The order of the low levels of Be₃¹⁰⁺ (line, R = 0.4 bohr)

Two electrons move in the continuum around fixed nuclei: Be(1), Be(2) and Be(3) lie on a line in that order, with spacing R, where R = 0.4. In atomic units Ĥ = h₁ + h₂ + 1/r₁₂, with h = −∇²/2 − 4/r_Be(1) − 4/r_Be(2) − 4/r_Be(3). Energies omit the nuclear repulsion, 2·16/0.4 + 16/0.8 = 100. The point group is D∞h, of whose rotations about the z axis only multiples of 45° are used to sort the states. Levels are numbered 1¹Σg⁺, 2¹Σg⁺, … in each sector. How much of their order can be proved?

Bounds are rounded outwards (lower ones down, upper ones up). Gaps come from the printed numbers.

The states of h below −5.7 are counted by the eigenvalues above 1 of its Birman–Schwinger kernel. Expanding that in 1518 Sturmians, with a bound on the rest, shows that eigenvalue number 15 is at most 0.944, so there are only 14: 4×σg + 2×σu + 2×πu + πg + δg. Gaussian orbitals |i⟩ approximate those, and 3×σg + πg + 2×σu + 2×πu + δg more allow for correlation. Bounds on their residuals prove h ≥ Σ eᵢ|i⟩⟨i| − 5.7(1 − P), where P projects on all 27. These are the main ones used below, with their radius about the centre of charge, their mean inverse distance from each kind of centre (which shows where they sit) and their e:

orbital | √⟨r²⟩ | ⟨1/r_Be(1)⟩ | ⟨1/r_Be(2)⟩ | e
1σg | 0.352 | 2.73 | 4.43 | −27.785
1σu | 0.510 | 3.18 | 2.38 | −20.083
1πu | 0.644 | 1.65 | 2.00 | −12.856
2σg | 0.696 | 2.16 | 2.70 | −12.546
3σg | 0.88 | 1.55 | 1.43 | −9.570
1πg | 0.94 | 1.33 | 1.29 | −8.111
2σu | 1.2 | 1.23 | 1.12 | −7.975
1δg | 1.1 | 1.04 | 1.13 | −7.052

Without repulsion a configuration has its bare energy, the sum of its e. A state with an electron outside P is only known to lie above −27.785 − 5.7 = −33.485, a ceiling on every bound from these orbitals. Bazley's projection restores part of the repulsion: by Cauchy–Schwarz, 1/r₁₂ is at least the operator that is (Q r₁₂ Q)⁻¹ on a set Q of configurations and 0 elsewhere, so that replacement lowers every level. Here Q holds all 729 products, and the true Ĥ in the same space gives upper bounds (7.5 s). Each gap is relative to the level's distance below the one-electron ion at −27.782.

level | leading configuration (uncertified) | its bare energy | lower | upper | gap
1¹Σg⁺ | (1σg)² over 99% | −27.785 − 27.785 = −55.570 | −52.914 | −52.735 | 0.72%
1³Σu⁺ | 1σg 1σu over 99% | −27.785 − 20.083 = −47.868 | −46.209 | −46.181 | 0.15%
1¹Σu⁺ | 1σg 1σu over 99% | −27.785 − 20.083 = −47.868 | −45.289 | −45.092 | 1.1%
1³Πu | 1σg 1πu over 99% | −27.785 − 12.856 = −40.641 | −39.075 | −39.045 | 0.27%
1¹Πu | 1σg 1πu 99% | −27.785 − 12.856 = −40.641 | −38.790 | −38.696 | 0.86%
1³Σg⁺ | 1σg 2σg 99% | −27.785 − 12.546 = −40.331 | −38.769 | −38.737 | 0.29%
2¹Σg⁺ | 1σg 2σg 57% | −27.785 − 12.546 = −40.331 | −38.635 | −38.510 | 1.2%
3¹Σg⁺ | (1σu)² 54% | −20.083 − 20.083 = −40.166 | −37.811 | −37.633 | 1.8%
2³Σg⁺ | 1σg 3σg over 99% | −27.785 − 9.570 = −37.355 | −36.079 | −36.038 | 0.50%
4¹Σg⁺ | 1σg 3σg 94% | −27.785 − 9.570 = −37.355 | −35.950 | −35.846 | 1.3%
2³Σu⁺ | 1σg 2σu over 99% | −27.785 − 7.975 = −35.760 | −34.770 | −34.737 | 0.47%
1³Πg | 1σg 1πg over 99% | −27.785 − 8.111 = −35.896 | −34.716 | −34.665 | 0.74%
2¹Σu⁺ | 1σg 2σu 99% | −27.785 − 7.975 = −35.760 | −34.695 | −34.622 | 1.1%
1¹Πg | 1σg 1πg 98% | −27.785 − 8.111 = −35.896 | −34.693 | −34.629 | 0.93%
1³Δg | 1σg 1δg over 99% | −27.785 − 7.052 = −34.837 | −33.815 | −33.762 | 0.89%
1¹Δg | 1σg 1δg over 99% | −27.785 − 7.052 = −34.837 | −33.805 | −33.745 | 1.0%

The same calculation puts every other level at −33.485 or above, so exactly 6·1 + 3·2 + 4·3 + 3·6 = 42 states lie lower, counting each level's spin and spatial degeneracy. The proved order is 1¹Σg⁺ < 1³Σu⁺ < 1¹Σu⁺ < 1³Πu < {1¹Πu, 1³Σg⁺} < 2¹Σg⁺ < 3¹Σg⁺ < 2³Σg⁺ < 4¹Σg⁺ < 2³Σu⁺ < {1³Πg, 2¹Σu⁺, 1¹Πg} < {1³Δg, 1¹Δg}, with overlapping enclosures in braces. Repulsion puts 2³Σu⁺ below 1¹Πg, although 1σg 2σu starts 0.136 above 1σg 1πg.

Separate Temple–Lehmann bounds with correlated Gaussians narrow 1¹Σg⁺ to [−52.7428230, −52.7428105], 1³Σu⁺ to [−46.1831537, −46.1831380] and 1¹Σu⁺ to [−45.1012758, −45.1012544].

Where one configuration makes up at least half of both a triplet and a singlet of the same symmetry, the best of these enclosures test Hund's rule. The means are those of the pure configuration in each spin:

configuration | levels | ⟨r₁₂⟩ | ⟨1/r₁₂⟩ | singlet − triplet | lower level
1σg 1σu | 1³Σu⁺, 1¹Σu⁺ | 0.676, 0.459 | 1.70, 2.87 | [1.0818622, 1.0818993] | triplet
1σg 1πu | 1³Πu, 1¹Πu | 0.720, 0.638 | 1.62, 2.03 | [0.255, 0.379] | triplet
1σg 2σg | 1³Σg⁺, 2¹Σg⁺ | 0.726, 0.684 | 1.63, 2.31 | [0.102, 0.259] | triplet
1σg 3σg | 2³Σg⁺, 4¹Σg⁺ | 0.889, 0.880 | 1.32, 1.46 | [0.088, 0.233] | triplet
1σg 2σu | 2³Σu⁺, 2¹Σu⁺ | 1.15, 1.14 | 1.03, 1.16 | [0.042, 0.148] | triplet
1σg 1πg | 1³Πg, 1¹Πg | 0.942, 0.936 | 1.25, 1.33 | [−0.028, 0.087] | undecided
1σg 1δg | 1³Δg, 1¹Δg | 1.07, 1.06 | 1.09, 1.11 | [−0.043, 0.070] | undecided